Lowest level of a polyomino of 15 squares with free and hard walls

· · A B · ·
· · C D E F
· G H I J ·
· K L M · ·
N O · · · ·

In the union of these 15 unit squares, a particle has the energy ∫|∇ψ|² + ∮αψ², so that ∂ψ/∂n + αψ = 0 on the boundary. Here α = ∞ (hard, ψ = 0) along the left of AC and the right of M; and α = 0 (free, or Neumann) on every other wall. Bound the lowest eigenvalue λ, in the continuum. Then bound the probabilities of some well-occupied squares.

Bounds, including those on probabilities, are rounded outwards (lower ones down, upper ones up). Gaps and the probabilities' ranges come from the printed bounds.

Along a straight run of squares, the energy per unit probability is at least the lowest level of an interval with the same length and end coefficients.

direction | runs | length | α at the ends | level ≥
along x | AB | 2 | 0, ∞ | 0.616
along x | CDEF | 4 | 0, ∞ | 0.154
along x | GHIJ | 4 | 0, 0 | 0
along x | KLM | 3 | 0, ∞ | 0.274
along x | NO | 2 | 0, 0 | 0
along y | ACHL, BDIM | 4 | 0, 0 | 0
along y | EJ | 2 | 0, 0 | 0
along y | F, N | 1 | 0, 0 | 0
along y | GKO | 3 | 0, 0 | 0

No square's two runs are cheaper than G's, so slicing gives only λ ≥ 0.

From above, try a piecewise bilinear ψ with these corner values:

 ·  ·  0  1  1  ·  ·
 ·  ·  0  1  2  2  2
 ·  5  0  2  2  2  2
 ·  7  6  3  0  2  ·
17 14 10  4  0  ·  ·
17 16 15  ·  ·  ·  ·

Summed over A to O, ∫|∇ψ|² = (6 + 4 + 16 + 4 + 0 + 0 + 166 + 100 + 24 + 16 + 228 + 168 + 76 + 34 + 120)/6 = 481/3 and ∫ψ² = (12 + 58 + 28 + 112 + 144 + 144 + 808 + 316 + 120 + 88 + 3192 + 1272 + 148 + 9232 + 6864)/36 = 11269/18. So λ ≤ 2886/11269 ≤ 0.2562.

Hersch's method gives each shared edge its own number p, and adds p∫ψ² over that edge to the energy on one side and −p∫ψ² on the other, which changes nothing in total. Each square then separates into intervals with these Robin coefficients at their ends (α at walls), and λ is at least the lowest square's level. The table gives each interval's two coefficients and its ground state, with rounded constants and coordinates measured within the square, and adds up the exact levels, each rounded down.

square | x ends: ground state | y ends: ground state | level ≥
A | (∞, −0.83): sin(0.702x) | (−0.3, 0): cosh(0.577(1−y)) | 0.492 − 0.333 = 0.159
B | (0.83, 0): cos(0.802(1−x)) | (−0.42, 0): cosh(0.697(1−y)) | 0.643 − 0.486 = 0.157
C | (∞, −0.31): sin(1.34x) | (−1.17, 0.3): cosh(1.29(1−y) + 0.24) | 1.806 − 1.656 = 0.150
D | (0.31, −0.28): sinh(0.237x + 1.0) | (−0.13, 0.42): cos(0.463y + 0.27) | −0.057 + 0.214 = 0.157
E | (0.28, −0.16): cos(0.269x − 0.81) | (0.08, 0): cos(0.279(1−y)) | 0.072 + 0.077 = 0.149
F | (0.16, 0): cos(0.390(1−x)) | (0, 0): 1 | 0.151
G | (0, 0.5): cos(0.653x) | (−0.25, 0): cosh(0.522(1−y)) | 0.426 − 0.273 = 0.153
H | (−0.5, 0.2): cosh(0.666(1−x) + 0.31) | (−0.17, 1.17): sin(0.771(1−y) + 0.58) | −0.444 + 0.594 = 0.150
I | (−0.2, −0.26): cosh(0.692x − 0.30) | (0.58, 0.13): cos(0.794y − 0.63) | −0.480 + 0.629 = 0.149
J | (0.26, 0): cos(0.489(1−x)) | (0, −0.08): cosh(0.287y) | 0.238 − 0.083 = 0.155
K | (0, 0.41): cos(0.600x) | (−0.36, 0.25): cosh(0.456(1−y) + 0.62) | 0.359 − 0.208 = 0.151
L | (−0.41, 0.69): sinh(0.0515(1−x) + 0.075) | (0, 0.17): cos(0.401y) | −0.003 + 0.160 = 0.157
M | (−0.69, ∞): sin(0.935(1−x)) | (0, −0.58): cosh(0.843y) | 0.874 − 0.712 = 0.162
N | (0, 0.16): cos(0.390x) | (0, 0): 1 | 0.151
O | (−0.16, 0): cosh(0.411(1−x)) | (0, 0.36): cos(0.566y) | −0.169 + 0.320 = 0.151

Hence λ ≥ 0.149, set by E and I. Subdividing tightens this. Each row below uses the optimal p on its grid for the lower bound, and Rayleigh–Ritz with piecewise biquadratic functions for the upper one. Graded parts grow as 1:3:5:… from both ends.

parts per side | numbers p | functions | lower | upper | gap/upper | time
1 | 19 | 75 | 0.152 | 0.219 | 31% | 5 ms
2 equal | 98 | 271 | 0.170 | 0.211 | 19% | 10 ms
4 graded | 436 | 1023 | 0.185 | 0.204 | 9.3% | 30 ms
8 graded | 1832 | 3967 | 0.1930 | 0.2004 | 3.7% | 0.1 s
16 graded | 7504 | 15615 | 0.1962 | 0.1993 | 1.6% | 0.7 s

Add a potential ±v where the ground state has probability P. As a trial state it gives λ(±v) ≤ λ ± vP, so with λ ≤ 0.1993, Hersch's lower bounds on λ(+v) and λ(−v) confine P.

place | v | λ(+v) ≥ | λ(−v) ≥ | proved range of P | best trial state
N | 0.1 | 0.2271 | 0.1579 | 27.8% to 41.4% | 35.6%
O | 0.2 | 0.2427 | 0.1385 | 21.7% to 30.4% | 26.8%
K | 0.5 | 0.2546 | 0.1174 | 11.0% to 16.4% | 13.7%
G | 0.5 | 0.2206 | 0.1543 | 4.2% to 9.0% | 6.1%